Bounds on the occupation of orbital 5: three lone pairs of the cation Cl[NH2+]Cl

The cation Cl₂H₂N⁺ (SMILES Cl[NH2+]Cl, with its heavy atoms numbered from the left). Its heavy atoms lie in the xz plane. We keep 6 electrons in 5 localized RHF/cc-pVDZ orbitals, and freeze the other 36. Filled in the mean field: 1 = s(Cl3), 2 = p(Cl3), 3 = py(Cl3). Empty: 4 = outer d(Cl3), 5 = outer d′(Cl3). Outer orbitals lie beyond the valence shells.
H = Σ h_pq E_pq + ½ Σ (pq|rs) (E_pq E_rs − δ_qr E_ps), where E_pq = a†_p↑ a_q↑ + a†_p↓ a_q↓. It is defined by these rounded integrals, in millihartree, with h_pq = h_qp and (pq|rs) = (qp|rs) = (rs|pq). Any others are small, and are set to zero.
h11 = −3789, h22 = −3154, h33 = −3160, h44 = −2312, h55 = −2312, h12 = −2, h15 = 2, h25 = −13, h34 = 3
(11|11) = 605, (11|22) = 536, (11|33) = 538, (11|44) = 562, (11|55) = 562, (22|22) = 538, (22|33) = 480, (22|44) = 537, (22|55) = 536, (33|33) = 542, (33|44) = 538, (33|55) = 538, (44|44) = 595, (44|55) = 558, (55|55) = 595
(12|12) = 115, (13|13) = 116, (14|14) = 60, (15|15) = 60, (23|23) = 30, (24|24) = 91, (25|25) = 91, (34|34) = 92, (35|35) = 92, (45|45) = 18
(11|25) = 3, (22|15) = 41, (22|25) = 3, (33|15) = −42, (33|25) = 2, (44|25) = 3, (55|12) = 3, (55|25) = 5, (55|34) = −2
(12|25) = 88, (12|34) = −89, (13|24) = −89, (13|35) = −89, (14|23) = −41, (15|25) = 2, (24|35) = 51, (25|34) = −51

Let A = n5, which lies between 0 and 2. Its mean ⟨A⟩ in the state of the lowest singlet level of one symmetry is the occupation of orbital 5. The aim is to bound it from both sides. The exact low levels and their states were computed first, by diagonalization. No proof relies on them, but they were used to pose the problem, and help to choose the symmetry, where to start and which bounds to try or keep. A ket such as |2u20d⟩ is the normalized, spin-adapted configuration with those occupations n1, n2, …, where u and d are single electrons that raise and lower the running spin by ½ (Condon–Shortley phases, creators in orbital order). Numbers are shown rounded, so 0.00 need not be exactly zero, and bounds are rounded outwards. Any number whose inputs aren't all shown comes from unrounded values, and a list of the lowest or largest may stop within a tie.

Setting up
Every term of H conserves the parity of n3 + n4. E₁ ≤ E₂ ≤ … are the levels of H on the 28 singlet configurations of 6 electrons with n3 + n4 even.
Measure energies from ⟨22200|H|22200⟩ = 2h11 + 2h22 + 2h33 + (11|11) + (22|22) + (33|33) + 4(11|22) + 4(11|33) + 4(22|33) − 2(12|12) − 2(13|13) − 2(23|23) = −2·3789 − 2·3154 − 2·3160 + 605 + 538 + 542 + 4·536 + 4·538 + 4·480 − 2·115 − 2·116 − 2·30 = −12827. The mean field of |22200⟩, F_pq = h_pq + Σ_r n_r [(pq|rr) − ½(pr|rq)], has F11 = −1267, F22 = −729, F33 = −728, F44 = 719 and F55 = 717, with the rest at most 3 in size.
The lowest diagonal energies:
  |22200⟩ at 0
  ⟨2u20d|H|2u20d⟩ = F55 − F22 − (22|55) + 2(25|25) = 717 + 729 − 536 + 2·91 = 1092 (p(Cl3) → outer d′(Cl3))
  ⟨22ud0|H|22ud0⟩ = F44 − F33 − (33|44) + 2(34|34) = 719 + 728 − 538 + 2·92 = 1093 (py(Cl3) → outer d(Cl3))
  |u220d⟩ at 1542, |2udud⟩ at 2013, |22002⟩ at 2059

A lower bound on E₂
Bounds on E₂, E₃, E₄ and E₅ were sought with 247 choices of the squares to drop, and the one below was picked for a wide gap, favouring fewer states to follow. For any occupations ν, put ρ_pp = n_p − ν_p and, for p < q, ρ_pq = E_pq + E_qp. With a and b running over these pairs, H = c + Σ u_a ρ_a + W, where W = ½ Σ (a|b) ρ_a ρ_b and u_pq = h_pq + Σ_r [ν_r (pq|rr) − ½(pr|rq)]. Any part of W with a positive definite matrix is a sum of squares and can be dropped, as in Onsager's argument.
Take ν from |22200⟩, so that u_pq = F_pq + ½ Σ_r (ν_r − 1)(pr|rq):
  u11 = −1267 + ½(605 + 115 + 116 − 60 − 60) = −909
  u22 = −729 + ½(115 + 538 + 30 − 91 − 91) = −478.5
  u33 = −728 + ½(116 + 30 + 542 − 92 − 92) = −476
  u44 = 719 + ½(60 + 91 + 92 − 595 − 18) = 534
  u55 = 717 + ½(60 + 91 + 92 − 18 − 595) = 532
  u12 = −3, u15 = 0.5, u25 = −1, u34 = 3
There W has the mean ½ Σ (pq|pq)⟨ρ_pq²⟩ = 60 + 60 + 91 + 91 + 92 + 92 = 486, so c = −486. The matrix (a|b) is positive definite, by an exact check, so W ≥ 0. That leaves the one-electron operator 3241 + Σ u_pq E_pq. Rotating the orbitals within each symmetry to diagonalize u turns its diagonal into −909.0, −478.5, −476.0, 534.0 and 532.0. The lowest fillings in this sector:
  22200, one singlet: 3241 − 2·909.0 − 2·478.5 − 2·476.0 = −486.0
  22110, one singlet: −486.02 + 476.009 + 534.009 = 523.998
  21201, one singlet: −486.02 + 478.5 + 532.0 = 524.5
So E₁ ≥ −487 and E₂ ≥ 523.

A trial state for E₁
Let ψ be the normalized lowest state in a trial space of selected configurations, with the mean μ (an upper bound), the residual r = (H − μ)ψ and the variance σ² = |r|². Select |22200⟩. Then μ = 0.0 and σ² = 71900. If the first level is E and the second is at least β > μ, then ⟨(H − E)(H − β)⟩ ≥ 0 gives Temple's bound E ≥ μ − σ²/(β − μ), whose last term is the loss. With β = 523, E₁ ≥ 0.0 − 71900/523 = −138. Adding a configuration f, with residual r and Δ = H_ff − μ, should lower μ by the second-order gain √(Δ²/4 + r²) − Δ/2 ≈ r²/Δ. Each addition cancels its share of σ², but brings new residuals.
Candidates to add:
  |22020⟩ (py(Cl3)² → outer d(Cl3)²): r = 92, Δ = 2063, gain 4.1, share 12%
  |22002⟩ (py(Cl3)² → outer d′(Cl3)²): r = 92, Δ = 2059, gain 4.1, share 12%
  |2uudd⟩ (p(Cl3) py(Cl3) → outer d(Cl3) outer d′(Cl3)): r = −176.7, Δ = 2283, gain 14, share 43%
Add |2uudd⟩, the best one of these for the window. Then μ = −13.6 and σ² = 36200. So E₁ ≥ −13.59 − 36180/536.6 = −82. Instead, |22020⟩ gives μ = −4.1, σ² = 61000, E₁ ≥ −120; |22002⟩ gives μ = −4.1, σ² = 61080, E₁ ≥ −120.

Bounds on ⟨A⟩, round 1
Here ψ = 1.00|22200⟩ + 0.08|2uudd⟩. In ψ, A has the mean a = 0.077² = 0.0059 and the spread ΔA = 0.0765. If ψ makes the angle θ with the true state Ψ, then μ − E ≥ (β − E) sin²θ (Eckart), and with Temple's bound on E this gives tan θ ≤ σ/(β − μ). Here tan θ ≤ τ = 190/537 = 0.354.
Splitting Ψ along and across ψ gives ⟨A⟩ − a as a cross term of size at most ΔA sin 2θ, plus sin²θ times a mean of A − a.
From its spread, ⟨A⟩ is between 0.00588 − 0.0765·0.630 − 0.00588·0.112 and 0.00588 + 0.0765·0.630 + 1.99·0.112, so in [−0.043, 0.277].
If Ψ ∝ ψ + χ with χ ⊥ ψ, then |χ| ≤ τ and ⟨A⟩ − a = (2⟨χ|A|ψ⟩ + ⟨χ|A − a|χ⟩)/(1 + |χ|²), whose cross term the response φ makes second order. Solve (H − μ)φ = (A − a)ψ in the trial space, with φ ⊥ ψ, and let s = (A − a)ψ − (H − μ)φ be what's left outside. Then ⟨φ|H − E|Ψ⟩ = 0 gives ⟨χ|A|ψ⟩ = χ·s − (μ − E) χ·φ. Here φ = 0.000033|2uudd⟩ − 0.0000025|22200⟩, with |φ| = 0.0000331, leaves s = 0.0058|20022⟩ + 0.0044|uudd2⟩ − 0.0036|u202d⟩ + …, with |s| = 0.0112. The cross term is at most 2·0.3545·(0.01119 + 67.4·0.0000331) = 0.009515, and τ² = 0.1257. From the response, ⟨A⟩ is between 0.00588 − 0.009515 − 0.00588·0.1257 and 0.00588 + 0.009515 + 1.99·0.1257, so in [−0.005, 0.266].
If H + λA ≥ L and E ≤ U, then λ⟨A⟩ ≥ L − U. As the lowest level of H + λA is about E + λ⟨A⟩ − κλ², bounds with a window w lose about w/|λ| + κ|λ|, which is least at λ² = w/κ. Second order suggests κ ≈ φ·Aψ + Σ s²/Δ = 0.0000026. For a window of 67, that suggests |λ| ≈ 5100 and an error of 0.026. Scan Temple's bound for H + λA over 17 values of |λ| from 0.5 to 1000, in the same trial space, with β moved by the least value of λA. For each sign, the rows have the best λ, perhaps a neighbour of it, and the one nearest the estimate:
  λ = 1000: μ = −9.5, σ² = 37460, β = 523, L = −79.9, so ⟨A⟩ ≥ (−79.9 + 13.5)/1000 = −0.067
  λ = −150: μ = −14.5, σ² = 35900, β = 223, L = −165.7, so ⟨A⟩ ≤ (−13.5 + 165.7)/150 = 1.015
  λ = −200: μ = −14.9, σ² = 35800, β = 123, L = −274.6, so ⟨A⟩ ≤ (−13.5 + 274.6)/200 = 1.306
  λ = −1000: μ = −23.9, σ² = 33400, β = −1477, no bound
Together, ⟨A⟩ ≥ 0 from the range, and ⟨A⟩ ≤ 0.266 from the response.

Improving the trial state for E₁
Candidates to add:
  |22020⟩: r = 0.997·92 − 0.077·88 = 85, Δ = 2077, gain 3.5, share 20%
  |22002⟩: r = 0.997·92 − 0.077·88 = 85, Δ = 2073, gain 3.5, share 20%
  |20220⟩ (p(Cl3)² → outer d(Cl3)²): r = 0.997·91 − 0.077·88 = 84, Δ = 2077, gain 3.4, share 19.5%
  |20202⟩ (p(Cl3)² → outer d′(Cl3)²): r = 0.997·91 − 0.077·88 = 84, Δ = 2077, gain 3.4, share 19.5%
  |02220⟩ (s(Cl3)² → outer d(Cl3)²): r = 0.997·60 = 60, Δ = 3058, gain 1.2, share 10%
  |02202⟩ (s(Cl3)² → outer d′(Cl3)²): r = 0.997·60 = 60, Δ = 3054, gain 1.2, share 10%
Add them all. Then μ = −28.70 and σ² = 1250. So E₁ ≥ −28.698 − 1250/552 = −30.97.

Bounds on ⟨A⟩, round 2
In ψ, A has the mean a = 0.070² + 2·0.039² + 2·0.039² + 2·0.016² = 0.0115 and the spread ΔA = 0.134. Here tan θ ≤ τ = 35.4/552 = 0.0641.
From its spread, ⟨A⟩ is between 0.01146 − 0.1337·0.1277 − 0.0115·0.00410 and 0.01146 + 0.1337·0.1277 + 1.99·0.00410, so in [−0.0057, 0.0367].
Here φ = −0.000035|22002⟩ − 0.000034|20202⟩ + 0.000027|2uudd⟩ − 0.0000079|02202⟩ + …, with |φ| = 0.0000568, leaves s = 0.011|20022⟩ + 0.0053|uudd2⟩ − 0.0029|u202d⟩ + …, with |s| = 0.0136. The cross term is at most 2·0.0641·(0.0136 + 2.27·0.0000568) = 0.00176, and τ² = 0.00411. From the response, ⟨A⟩ is between 0.0115 − 0.00176 − 0.0115·0.00411 and 0.0115 + 0.00176 + 1.99·0.00411, so in [0.0096, 0.0215].
Second order suggests κ ≈ φ·Aψ + Σ s²/Δ = 0.0000076. For a window of 2.27, that suggests |λ| ≈ 550 and an error of 0.0083. Scan Temple's bound for H + λA over 17 values of |λ| from 0.5 to 1000, in the same trial space, with β moved by the least value of λA. For each sign, the rows have the best λ, perhaps a neighbour of it, and the one nearest the estimate:
  λ = 500: μ = −24.35, σ² = 911, β = 523, L = −26.02, so ⟨A⟩ ≥ (−26.02 + 28.69)/500 = 0.0053
  λ = 1000: μ = −21.635, σ² = 719, β = 523, L = −22.96, so ⟨A⟩ ≥ (−22.96 + 28.69)/1000 = 0.0057
  λ = −150: μ = −30.6, σ² = 1410, β = 223, L = −36.2, so ⟨A⟩ ≤ (−28.69 + 36.2)/150 = 0.0501
  λ = −200: μ = −31.35, σ² = 1480, β = 123, L = −41, so ⟨A⟩ ≤ (−28.69 + 41)/200 = 0.0616
  λ = −500: μ = −37.5, σ² = 2030, β = −477, no bound
Together, ⟨A⟩ ≥ 0.0096 from the response, and ⟨A⟩ ≤ 0.0215 from the response.

Result
So ⟨A⟩ lies in [0.0096, 0.0215]. Diagonalization gives ⟨A⟩ = 0.01180 and tan θ = 0.0091 (computed).

A second case: 5 electrons in a doublet, with the same Hamiltonian

Let A = n1(2 − n1), which lies between 0 and 1. Its mean ⟨A⟩ in the state of the lowest doublet level of one symmetry is the probability that orbital 1 holds a single electron. Is it above or below 0.01? Again the exact levels and states were used to pose the problem, and help to choose the symmetry, where to start and which bounds to try or keep.

Setting up
Every term of H conserves the parity of n3 + n4. E₁ ≤ E₂ ≤ … are the levels of H on the 36 doublet configurations of 5 electrons with n3 + n4 odd.
Measure energies from ⟨22u00|H|22u00⟩ = 2h11 + 2h22 + h33 + (11|11) + (22|22) + 4(11|22) + 2(11|33) + 2(22|33) − 2(12|12) − (13|13) − (23|23) = −2·3789 − 2·3154 − 3160 + 605 + 538 + 4·536 + 2·538 + 2·480 − 2·115 − 116 − 30 = −12099. The mean field of |22u00⟩ has F11 = −1747, F22 = −1194, F33 = −999, F44 = 227 and F55 = 225, with the rest at most 3 in size.
The lowest diagonal energies:
  |22u00⟩ at 0
  ⟨2ud0u|H|2ud0u⟩ = F55 − F22 − (22|55) + 1.5(23|23) + ½(25|25) = 225 + 1194 − 536 + 1.5·30 + ½·91 = 973.5 (p(Cl3) → outer d′(Cl3))
  |202u0⟩ at 1004
  ⟨220u0|H|220u0⟩ = F44 − F33 + ½(33|33) − (33|44) + ½(34|34) = 227 + 999 + ½·542 − 538 + ½·92 = 1005 (py(Cl3) → outer d(Cl3))
  ⟨2uu0d|H|2uu0d⟩ = F55 − F22 − (22|55) − ½(23|23) + 1.5(25|25) + (35|35) = 225 + 1194 − 536 − ½·30 + 1.5·91 + 92 = 1096.5
  |u2u0d⟩ at 1534

A lower bound on E₂
Bounds on E₂, E₃, E₄ and E₅ were sought with 23 choices of the squares to drop, and the one below was picked for a wide gap, favouring fewer states to follow.
Take ν from |22u00⟩, so that u_pq = F_pq + ½ Σ_r (ν_r − 1)(pr|rq):
  u11 = −1747 + ½(605 + 115 − 60 − 60) = −1447
  u22 = −1194 + ½(115 + 538 − 91 − 91) = −958.5
  u33 = −999 + ½(116 + 30 − 92 − 92) = −1018
  u44 = 227 + ½(60 + 91 − 595 − 18) = −4
  u55 = 225 + ½(60 + 91 − 18 − 595) = −6
  u15 = −1.5 + ½(88) = 42.5
  u12 = −3, u25 = −3, u34 = 3
There W has the mean ½ Σ (pq|pq)⟨ρ_pq²⟩ = ½·116 + 60 + 60 + ½·30 + 91 + 91 + ½·92 + ½·92 = 467, so c = −467. The matrix (a|b) is positive definite, by an exact check, so W ≥ 0. That leaves the one-electron operator 5362 + Σ u_pq E_pq. Rotating the orbitals within each symmetry to diagonalize u turns its diagonal into −1448.3, −958.5, −1018.0, −4.0 and −4.7. The lowest fillings in this sector:
  22100, one doublet: 5362 − 2·1448.27 − 2·958.5 − 1018.0 = −469.5
  20210, one doublet: −469.5 + 2·958.5 − 1018.0 − 4.0 = 425.5
  21101, two doublets: −469.53 + 958.5 − 4.74 = 484.2
So E₁ ≥ −470 and E₂ ≥ 425.

A trial state for E₁
Select |22u00⟩. Then μ = 0.0 and σ² = 63200. With β = 425, E₁ ≥ 0.0 − 63200/425 = −149.
Candidates to add:
  |2u0du⟩ (p(Cl3) py(Cl3) → outer d(Cl3) outer d′(Cl3)): r = 108.2, Δ = 2100.5, gain 5.6, share 19%
  |20u20⟩ (p(Cl3)² → outer d(Cl3)²): r = 91, Δ = 2009, gain 4.1, share 13%
  |u2d0u⟩ (s(Cl3) → outer d′(Cl3)): r = −93.3, Δ = 1614, gain 5.4, share 14%
  |ud2u0⟩ (s(Cl3) p(Cl3) → py(Cl3) outer d(Cl3)): r = −92, Δ = 1614.5, gain 5.2, share 13%
This step's goal is to make σ < 0.45(β − μ). Steps of fewer configurations were tried first, but the best of each size falls short of that. Add |2u0du⟩, |20u20⟩ and |ud2u0⟩, the best three of these for the window. Then μ = −14.6 and σ² = 31200. So E₁ ≥ −14.56 − 31200/440 = −86. Choosing by gain gives μ = −15.2, σ² = 34100, E₁ ≥ −93.

Bounds on ⟨A⟩, round 1
Here ψ = 1.00|22u00⟩ + 0.06|ud2u0⟩ − 0.05|2u0du⟩ − 0.04|20u20⟩. In ψ, A has the mean a = 0.057² = 0.0032 and the spread ΔA = 0.0565. Here tan θ ≤ τ = 177/440 = 0.402. For an operator between 0 and 1, the arcsine of the root of its mean can differ between two states by at most their angle.
From A's range alone, ⟨A⟩ is within sin²(0.057 ± 0.382), so in [0.000, 0.181].
From its spread, ⟨A⟩ is between 0.00321 − 0.0565·0.692 − 0.00321·0.139 and 0.00321 + 0.0565·0.692 + 0.997·0.139, so in [−0.037, 0.181].
Here φ = 0.000035|ud2u0⟩ − 0.0000020|22u00⟩ − 0.0000009|20u20⟩ + 0.0000009|2u0du⟩, with |φ| = 0.0000347, leaves s = 0.0041|0u2ud⟩ − 0.0031|02u20⟩ − 0.0031|ud0u2⟩ + …, with |s| = 0.00795. The cross term is at most 2·0.4018·(0.007946 + 71.0·0.0000347) = 0.008365, and τ² = 0.161. From the response, ⟨A⟩ is between 0.00321 − 0.008365 − 0.00321·0.161 and 0.00321 + 0.008365 + 0.997·0.161, so in [−0.006, 0.173].
Second order suggests κ ≈ φ·Aψ + Σ s²/Δ = 0.0000020. For a window of 71, that suggests |λ| ≈ 6000 and an error of 0.024. Scan Temple's bound for H + λA over 17 values of |λ| from 0.5 to 1000, in the same trial space, with β moved by the least value of λA. For each sign, the rows have the best λ, perhaps a neighbour of it, and the one nearest the estimate:
  λ = 500: μ = −13.3, σ² = 31300, β = 425, L = −84.8, so ⟨A⟩ ≥ (−84.8 + 14.5)/500 = −0.141
  λ = 1000: μ = −12.6, σ² = 31350, β = 425, L = −84.3, so ⟨A⟩ ≥ (−84.3 + 14.5)/1000 = −0.070
  λ = −150: μ = −15.1, σ² = 31160, β = 275, L = −122.6, so ⟨A⟩ ≤ (−14.5 + 122.6)/150 = 0.721
  λ = −200: μ = −15.3, σ² = 31150, β = 225, L = −145, so ⟨A⟩ ≤ (−14.5 + 145)/200 = 0.653
  λ = −1000: μ = −22.7, σ² = 30800, β = −575, no bound
Together, ⟨A⟩ ≥ 0 from the range, and ⟨A⟩ ≤ 0.173 from the response.

Improving the trial state for E₁
Candidates to add:
  |2u0ud⟩: r = 0.996·62.5 − 0.057·77 − 0.048·63 = 55, Δ = 2042, gain 1.5, share 10%
  |20u02⟩ (p(Cl3)² → outer d′(Cl3)²): r = 0.996·91 − 0.048·36 − 0.045·18 = 88, Δ = 2024, gain 3.8, share 25%
  |u2u0d⟩: r = 0.996·56.3 − 0.057·44 = 54, Δ = 1549, gain 1.9, share 9%
  |u2d0u⟩: r = −0.9962·93.34 + 0.0482·89 + 0.0566·25.5 = −87.25, Δ = 1629, gain 4.7, share 24%
  |uu2d0⟩: r = 0.996·58.8 − 0.045·109 − 0.048·77 − 0.057·27 = 48.4, Δ = 1550, gain 1.5, share 7.5%
  |02u20⟩ (s(Cl3)² → outer d(Cl3)²): r = 0.996·60 + 0.057·97 − 0.045·115 = 60, Δ = 3035, gain 1.2, share 12%
  |02u02⟩ (s(Cl3)² → outer d′(Cl3)²): r = 0.996·60 = 59.8, Δ = 3031, gain 1.2, share 11%
Add all but |u2u0d⟩ and |uu2d0⟩, the best five of these for the window. Then μ = −27.0 and σ² = 5420. So E₁ ≥ −27.03 − 5423/452 = −39.1. Choosing by gain gives μ = −27.3, σ² = 8710, E₁ ≥ −46.6.

Bounds on ⟨A⟩, round 2
In ψ, A has the mean a = 0.056² + 0.055² = 0.0062 and the spread ΔA = 0.0784. Here tan θ ≤ τ = 73.64/452 = 0.1629.
From A's range alone, ⟨A⟩ is within sin²(0.079 ± 0.1615), so in [0.000, 0.057].
From its spread, ⟨A⟩ is between 0.00618 − 0.0784·0.317 − 0.00618·0.0259 and 0.00618 + 0.0784·0.317 + 0.994·0.0259, so in [−0.019, 0.057].
Here φ = 0.000033|u2d0u⟩ + 0.000033|ud2u0⟩ − 0.0000037|22u00⟩ + 0.0000024|2u0du⟩ + …, with |φ| = 0.0000471, leaves s = 0.0064|0u2du⟩ + 0.0037|0u2ud⟩ + 0.0030|uu0d2⟩ + …, with |s| = 0.0100. The cross term is at most 2·0.1629·(0.01003 + 12.0·0.0000471) = 0.00345, and τ² = 0.02654. From the response, ⟨A⟩ is between 0.00618 − 0.00345 − 0.00618·0.02654 and 0.00618 + 0.00345 + 0.994·0.02654, so in [0.0025, 0.0361].
Second order suggests κ ≈ φ·Aψ + Σ s²/Δ = 0.0000037. For a window of 12, that suggests |λ| ≈ 1800 and an error of 0.013. Scan Temple's bound for H + λA over 17 values of |λ| from 0.5 to 1000, in the same trial space, with β moved by the least value of λA. For each sign, the rows have the best λ, perhaps a neighbour of it, and the one nearest the estimate:
  λ = 500: μ = −24.65, σ² = 5430, β = 425, L = −36.8, so ⟨A⟩ ≥ (−36.8 + 27)/500 = −0.020
  λ = 1000: μ = −23.2, σ² = 5450, β = 425, L = −35.4, so ⟨A⟩ ≥ (−35.4 + 27)/1000 = −0.009
  λ = −150: μ = −28.0, σ² = 5430, β = 275, L = −46, so ⟨A⟩ ≤ (−27 + 46)/150 = 0.127
  λ = −200: μ = −28.4, σ² = 5430, β = 225, L = −49.9, so ⟨A⟩ ≤ (−27 + 49.9)/200 = 0.115
  λ = −1000: μ = −42.1, σ² = 5960, β = −575, no bound
Together, ⟨A⟩ ≥ 0.0025 from the response, and ⟨A⟩ ≤ 0.0361 from the response.

Improving the trial state for E₁
The largest |r| are 48 on |uu2d0⟩, 46 on |u2u0d⟩ and 17 on |u0d2u⟩. Add all above 10, and then any whose new residuals are above it, which takes the trial space from nine to 15 configurations. Then μ = −30.03 and σ² = 232. So E₁ ≥ −30.031 − 232.3/455 = −30.55.

Bounds on ⟨A⟩, round 3
In ψ, A has the mean a = 0.055² + 0.054² + 0.030² + 0.028² + … = 0.00775 and the spread ΔA = 0.0877. Here tan θ ≤ τ = 15.24/455 = 0.0335.
From A's range alone, ⟨A⟩ is within sin²(0.0881 ± 0.0335), so in [0.0029, 0.0148].
From its spread, ⟨A⟩ is between 0.00775 − 0.0877·0.0669 − 0.00775·0.00112 and 0.00775 + 0.0877·0.0669 + 0.992·0.00112, so in [0.0018, 0.0148].
Here φ = 0.000032|u2d0u⟩ + 0.000032|ud2u0⟩ − 0.000017|uu2d0⟩ − 0.000016|u2u0d⟩ + …, with |φ| = 0.0000513, leaves s = 0.0057|u0u2d⟩ + 0.0057|uu0d2⟩ + 0.0029|0u2ud⟩ + …, with |s| = 0.00855. The cross term is at most 2·0.0335·(0.00855 + 0.5105·0.0000513) = 0.000575, and τ² = 0.00112. From the response, ⟨A⟩ is between 0.00775 − 0.000575 − 0.00775·0.00112 and 0.00775 + 0.000575 + 0.992·0.00112, so in [0.00716, 0.00944].
Together, ⟨A⟩ ≥ 0.00716 from the response, and ⟨A⟩ ≤ 0.00944 from the response. So ⟨A⟩ is below 0.01.

Result
So ⟨A⟩ lies in [0.00716, 0.00944]. Diagonalization gives ⟨A⟩ = 0.007830 and tan θ = 0.0056 (computed).